Anticommuting sets for a compass model in a field on an infinite chain with third-neighbour bonds

Each site has a spin ½ with Pauli matrices X, Y, Z, and a string is a product of these. H is the sum of h over all shifts of the site numbers. Enclose the ground-state energy per site, e₀, for
  (a) h = −2X₁X₂ + Z₁Z₄ − 2X₁
  (b) h = −2X₁X₂ − 2Z₁Z₄ − X₁
  (c) h = −3X₁X₂ − 2Z₁Z₄ − 2X₁ − 2Z₁

Bounds are rounded outwards (lower ones down, upper ones up). Percentages come from the rounded numbers as printed.

(a) Giving each term its own lowest eigenvalue, e₀ ≥ −5. After averaging the state over shifts, a string and its shifts have the same mean. These terms anticommute:
  X₁X₂ with Z₁Z₄, Z₂Z₅
  Z₁Z₄ with X₁, X₃X₄, X₄X₅, X₄
A sum Σ aP of mutually anticommuting strings squares to Σ a², so it is at least −√(Σ a²). Splitting the terms into such groups,
  −2X₁X₂ + Z₁Z₄ ≥ −√(4 + 1) = −√5
  −2X₁ ≥ −2
and e₀ ≥ −2 − √5 ≥ −4.2361.

Putting a = ⟨P⟩ gives Σ⟨P⟩² ≤ 1 on any such set. These inequalities can be added with weights, even where the sets overlap. The weighted sets
  1 × {X₁X₂, Z₁Z₄}
  1 × {Z₁Z₄, X₁}
add up to ⟨X₁X₂⟩² + 2⟨Z₁Z₄⟩² + ⟨X₁⟩² ≤ 2. By Cauchy–Schwarz, with each squared coupling divided by its coefficient in that sum,
  ⟨h⟩² ≤ 2·(4 + 1/2 + 4) = 17,
so e₀ ≥ −√17 ≥ −4.1232.

For an upper bound, take the state with X₁ = X₂ = 1, repeated every two sites. Only products of the fixed strings have nonzero means, so ⟨X₁X₂⟩ = ⟨X₂X₃⟩ = 1, ⟨Z₁Z₄⟩ = ⟨Z₂Z₅⟩ = 0. The terms of h and of its shift by 1 give e₀ ≤ [−2 − 2 − 2 − 2]/2 = −4.

Hence −4.1232 ≤ e₀ ≤ −4, a gap of 3.1% of the trial energy's depth below the spectrum's mean (at 0). A ring of 12 sites gives −4.042 (uncertified).

(b) Term by term, e₀ ≥ −5. Grouping the terms,
  −2X₁X₂ − 2Z₁Z₄ ≥ −√(4 + 4) = −2√2
  −X₁ ≥ −1
and e₀ ≥ −1 − 2√2 ≥ −3.8285.

The weighted sets
  2 × {X₁X₂, Z₁Z₄}
  1 × {Z₁Z₄, X₁}
add up to 2⟨X₁X₂⟩² + 3⟨Z₁Z₄⟩² + ⟨X₁⟩² ≤ 3. By Cauchy–Schwarz,
  ⟨h⟩² ≤ 3·(4/2 + 4/3 + 1) = 13,
so e₀ ≥ −√13 ≥ −3.6056.

For an upper bound, start from the state with X₁ = X₂ = 1, repeated every two sites. With c = cos θ and s = sin θ, U = exp(iθG/2) has U†PU = cP + i·sPG if P anticommutes with G. Apply U, with all its repeats, in turn for
  G = Z₂Y₅, c₁ = 40/41, s₁ = 9/41
  G = Z₁Y₄, c₂ = 40/41, s₂ = 9/41
Only products of the fixed strings have nonzero means in the starting state, so ⟨X₁X₂⟩ = ⟨X₂X₃⟩ = c₁²c₂² = 2560000/2825761, ⟨Z₁Z₄⟩ = c₁s₂ = 360/1681, ⟨X₁⟩ = ⟨X₂⟩ = c₁c₂ = 1600/1681, ⟨Z₂Z₅⟩ = s₁c₂ = 360/1681. The terms of h and of its shift by 1 give e₀ ≤ [−2·(2560000/2825761) − 2·(360/1681) − 1600/1681 − 2·(2560000/2825761) − 2·(360/1681) − 1600/1681]/2 ≤ −3.1920.

Hence −3.6056 ≤ e₀ ≤ −3.1920, a gap of 13% of the trial energy's depth below the spectrum's mean (at 0). A ring of 12 sites gives −3.219.

(c) Term by term, e₀ ≥ −9. These terms anticommute:
  X₁X₂ with Z₁Z₄, Z₁, Z₂Z₅, Z₂
  Z₁Z₄ with X₁, X₃X₄, X₄X₅, X₄
  X₁ with Z₁
Grouping the terms,
  −2X₁ − 2Z₁ ≥ −√(4 + 4) = −2√2
  −3X₁X₂ − 2Z₁Z₄ ≥ −√(9 + 4) = −√13
and e₀ ≥ −2√2 − √13 ≥ −6.4340.

The weighted sets
  4 × {X₁, Z₁}
  1 × {X₁X₂, Z₁}
  5 × {X₁X₂, Z₁Z₄}
add up to 6⟨X₁X₂⟩² + 5⟨Z₁Z₄⟩² + 4⟨X₁⟩² + 5⟨Z₁⟩² ≤ 10. By Cauchy–Schwarz,
  ⟨h⟩² ≤ 10·(9/6 + 4/5 + 4/4 + 4/5) = 41,
so e₀ ≥ −√41 ≥ −6.4032.

For an upper bound, take the state (unnormalized, with Z = 1 on ↑), repeated every two sites:
  5|↑↑⟩ + 3|↑↓⟩ + 3|↓↑⟩ + 2|↓↓⟩ on sites 2 and 3, with ⟨X₂⟩ = ⟨X₃⟩ = 42/47, ⟨Z₂⟩ = ⟨Z₃⟩ = 21/47, ⟨X₂X₃⟩ = 38/47
A term's mean is the product of its parts' means in the blocks. The terms of h and of its shift by 1 give e₀ ≤ [−3·(42/47)·(42/47) − 2·(21/47)·(21/47) − 2·(42/47) − 2·(21/47) − 3·(38/47) − 2·(21/47)·(21/47) − 2·(42/47) − 2·(21/47)]/2 ≤ −5.4907.

Hence −6.4032 ≤ e₀ ≤ −5.4907, a gap of 17% of the trial energy's depth below the spectrum's mean (at 0). A ring of 12 sites gives −5.588.